Ground-state bootstrap of a soft mode with two components

On the whole of ℝ², with ħ = 1, H = ½(p_x² + p_y²) + V and
  V = 0.5(x² + y²) + 0.1(x² + y²)² − 0.5x²y² + 0.1(x² + y²)³ + xy.
Bound the ground energy E₀ on both sides.

Bounds, including derived ones, are rounded outwards (lower ones down, upper ones up). Widths and growth factors come from the printed numbers, and keep two significant digits.

Expanded, V = 0.1x⁶ + 0.3x⁴y² + 0.3x²y⁴ + 0.1y⁶ + 0.1x⁴ − 0.3x²y² + 0.1y⁴ + 0.5x² + xy + 0.5y². The ground state is invariant under (x, y) → (−x, −y) and (x, y) → (y, x). The partial derivatives of V are
  V_x = 0.6x⁵ + 1.2x³y² + 0.6xy⁴ + 0.4x³ − 0.6xy² + x + y
  V_y = 0.6x⁴y + 1.2x²y³ + 0.6y⁵ − 0.6x²y + 0.4y³ + x + y
Stationarity, ⟨[H, O]⟩ = 0, gives
  O = xp_x: ⟨p_x²⟩ = 0.6⟨x⁶⟩ + 1.2⟨x⁴y²⟩ + 0.6⟨x²y⁴⟩ + 0.4⟨x⁴⟩ − 0.6⟨x²y²⟩ + ⟨x²⟩ + ⟨xy⟩
So E₀ = ⟨ε⟩, with ε = 0.4x⁶ + 1.2x⁴y² + 1.2x²y⁴ + 0.4y⁶ + 0.3x⁴ − 0.9x²y² + 0.3y⁴ + x² + 2xy + y².

Every state has ⟨O†O⟩ ≥ 0, and the ground state also has ⟨O†[H, O]⟩ ≥ 0, as O cannot lower its energy. For O = ∂_x + W, with a polynomial W, these are ⟨P⟩ ≥ 0 and ⟨N⟩ ≥ 0, where
  P = xV_x + W² − W_x, N = ½V_xx − 2WV_x + 0.5|∇W|², and likewise in the other variables.

From below:
  O = ∂_x + 1.2x + 0.41y + 0.26x³ − 0.04x²y + 0.08xy² − 0.09y³: P₁ = 0.6676x⁶ − 0.0208x⁵y + 1.2432x⁴y² − 0.0532x³y³ + 0.6136x²y⁴ − 0.0144xy⁵ + 0.0081y⁶ + 1.024x⁴ + 0.1172x³y − 0.4408x²y² − 0.1504xy³ − 0.0738y⁴ + 1.66x² + 2.064xy + 0.0881y² − 1.2
  O = ∂_y + 0.41x + 1.2y − 0.09x³ + 0.08x²y − 0.04xy² + 0.26y³: P₂ = 0.0081x⁶ − 0.0144x⁵y + 0.6136x⁴y² − 0.0532x³y³ + 1.2432x²y⁴ − 0.0208xy⁵ + 0.6676y⁶ − 0.0738x⁴ − 0.1504x³y − 0.4408x²y² + 0.1172xy³ + 1.024y⁴ + 0.0881x² + 2.064xy + 1.66y² − 1.2
  ε − 0.5P₁ − 0.5P₂ = 0.06215x⁶ + 0.0176x⁵y + 0.2716x⁴y² + 0.0532x³y³ + 0.2716x²y⁴ + 0.0176xy⁵ + 0.06215y⁶ − 0.1751x⁴ + 0.0166x³y − 0.4592x²y² + 0.0166xy³ − 0.1751y⁴ + 0.12595x² − 0.064xy + 0.12595y² + 1.2
This equals 1.192 + Σ vᵀGv, where the positive pivots of G's Gaussian elimination show that it is a sum of squares:
  v = (x², 1), G = [0.0147, −0.010025; −0.010025, 0.008], pivots ≈ 0.015, 0.0012
  v = (y³, xy², x²y, x³, y, x), G = [0.06215, 0.0088, 0.072, −0.0146, −0.08755, 0.0232; 0.0088, 0.1276, 0.0412, 0.0804, −0.0149, −0.124; 0.072, 0.0412, 0.1108, 0.0088, −0.1056, −0.0117; −0.0146, 0.0804, 0.0088, 0.06215, 0.02, −0.0949; −0.08755, −0.0149, −0.1056, 0.02, 0.12595, −0.032; 0.0232, −0.124, −0.0117, −0.0949, −0.032, 0.146], pivots ≈ 0.062, 0.13, 0.020, 0.0034, 6.8×10⁻⁴, 4.1×10⁻⁴
Hence E₀ ≥ 1.192.

From above:
  O = ∂_x + 2.2x + 0.2y + 0.2x²y − 0.2y³: N₃ = −0.24x⁷y − 0.24x⁵y³ + 0.24x³y⁵ + 0.24xy⁷ − 2.64x⁶ − 0.4x⁵y − 5.28x⁴y² − 0.08x³y³ − 2.64x²y⁴ − 0.48xy⁵ − 0.24x⁴ − 0.56x³y + 4x²y² + 0.64xy³ + 0.88y⁴ − 3.76x² − 3.92xy − 0.82y² + 2.94
  O = ∂_y + 0.2x + 2.2y − 0.2x³ + 0.2xy²: N₄ = 0.24x⁷y + 0.24x⁵y³ − 0.24x³y⁵ − 0.24xy⁷ − 0.48x⁵y − 2.64x⁴y² − 0.08x³y³ − 5.28x²y⁴ − 0.4xy⁵ − 2.64y⁶ + 0.88x⁴ + 0.64x³y + 4x²y² − 0.56xy³ − 0.24y⁴ − 0.82x² − 3.92xy − 3.76y² + 2.94
  −ε − 0.25N₃ − 0.25N₄ = 0.26x⁶ + 0.22x⁵y + 0.78x⁴y² + 0.04x³y³ + 0.78x²y⁴ + 0.22xy⁵ + 0.26y⁶ − 0.46x⁴ − 0.02x³y − 1.1x²y² − 0.02xy³ − 0.46y⁴ + 0.145x² − 0.04xy + 0.145y² − 1.47
This equals −1.68 + Σ vᵀGv:
  v = (y², x², 1), G = [0.098, 0.084, −0.134; 0.084, 0.098, −0.134; −0.134, −0.134, 0.21], pivots ≈ 0.098, 0.026, 0.013
  v = (y³, xy², x²y, x³, y, x), G = [0.26, 0.11, 0.18, −0.0332, −0.279, −0.003; 0.11, 0.42, 0.0532, 0.18, −0.007, −0.317; 0.18, 0.0532, 0.42, 0.11, −0.317, −0.007; −0.0332, 0.18, 0.11, 0.26, −0.003, −0.279; −0.279, −0.007, −0.317, −0.003, 0.413, −0.02; −0.003, −0.317, −0.007, −0.279, −0.02, 0.413], pivots ≈ 0.26, 0.37, 0.29, 0.084, 0.016, 0.0054
Hence E₀ ≤ 1.68.

Give weight 1 to x and y and weight 3 to each momentum. Both conditions, for all O up to a total weight, and stationarity, for products of two such O, form a semidefinite program in the moments. Its least and greatest ⟨H⟩ bound E₀, and its duals are checked exactly. The width between the bounds is relative to the zero-point energy, E₀ − min V ≈ 1.23.

constraints | free moments | lower | upper | width | seconds
⟨V⟩ with position moments only | 9 | −0.0003 | none | — | 0.02
weight 3, without ⟨O†[H, O]⟩ ≥ 0 | 9 | 1.201 | none | — | 0.02
weight 3 (12 operators) | 12 | 1.201 | 1.48 | 0.23 | 0.04
weight 4 (21 operators) | 21 | 1.223 | 1.2425 | 0.016 | 0.07
weight 5 (33 operators) | 31 | 1.23438 | 1.23537 | 8.0×10⁻⁴ | 0.1
weight 6 (51 operators) | 42 | 1.234680 | 1.234720 | 3.3×10⁻⁵ | 0.3
weight 7 (75 operators) | 57 | 1.23469697 | 1.23469702 | 4.1×10⁻⁸ | 0.9

Trial states give E₀ ≤ 1.270 (Hartree product) and E₀ ≤ 1.23469699 (44 oscillator states a variable). The bootstrap's upper bound passes the first at weight 4.

With constraints left out at weight 5, each bound's distance from the opposite end of the best interval, [1.23469697, 1.23469699], grows by the factor in brackets:

restriction | lower | upper
momenta appear in no product | 1.2314 (×10) | 1.44 (×310)
no O above weight 3 mixes variables | 1.222 (×40) | 1.299 (×96)
⟨O†O⟩ only without momenta | 0.90 (×1100) | 1.301 (×99)
⟨O†[H, O]⟩ ≥ 0 only to weight 4, stationarity kept | 1.23438 (×1.0) | 1.2407 (×8.9)
⟨O†O⟩ only to weight 4 | 1.224 (×34) | 1.2421 (×11)

The same constraints bound other means. The further columns are uncertified.

mean of | certified at weight 5 | a loose optimum at weight 3, without ⟨O†[H, O]⟩ ≥ 0 | Hartree product state
x² | [0.3402, 0.3414] | 0.3451 | 0.32
xy | [−0.0673, −0.0660] | −0.066 | 0 within 10⁻⁴
x⁴ | [0.3134, 0.3149] | 0.3501 | 0.29
p_x² | [0.78160, 0.78236] | 0.75 | 0.78

The loose optimum has ⟨x⁴⟩/⟨x²⟩² = 2.94, while the true ratio is in [2.688, 2.721]. O = x − y − 0.07x³ + 0.07x²y − 0.07xy² + 0.07y³ has zero mean, ⟨O[H, O]⟩ ≤ 0.8164 and ⟨O²⟩ ≥ 0.6709, so E₁ − E₀ ≤ 1.217 (diagonalization gives 1.214). The variance of x is at least 0.34, so the dipole sum rule makes its polarizability at least 4 × 0.34² ≥ 0.462.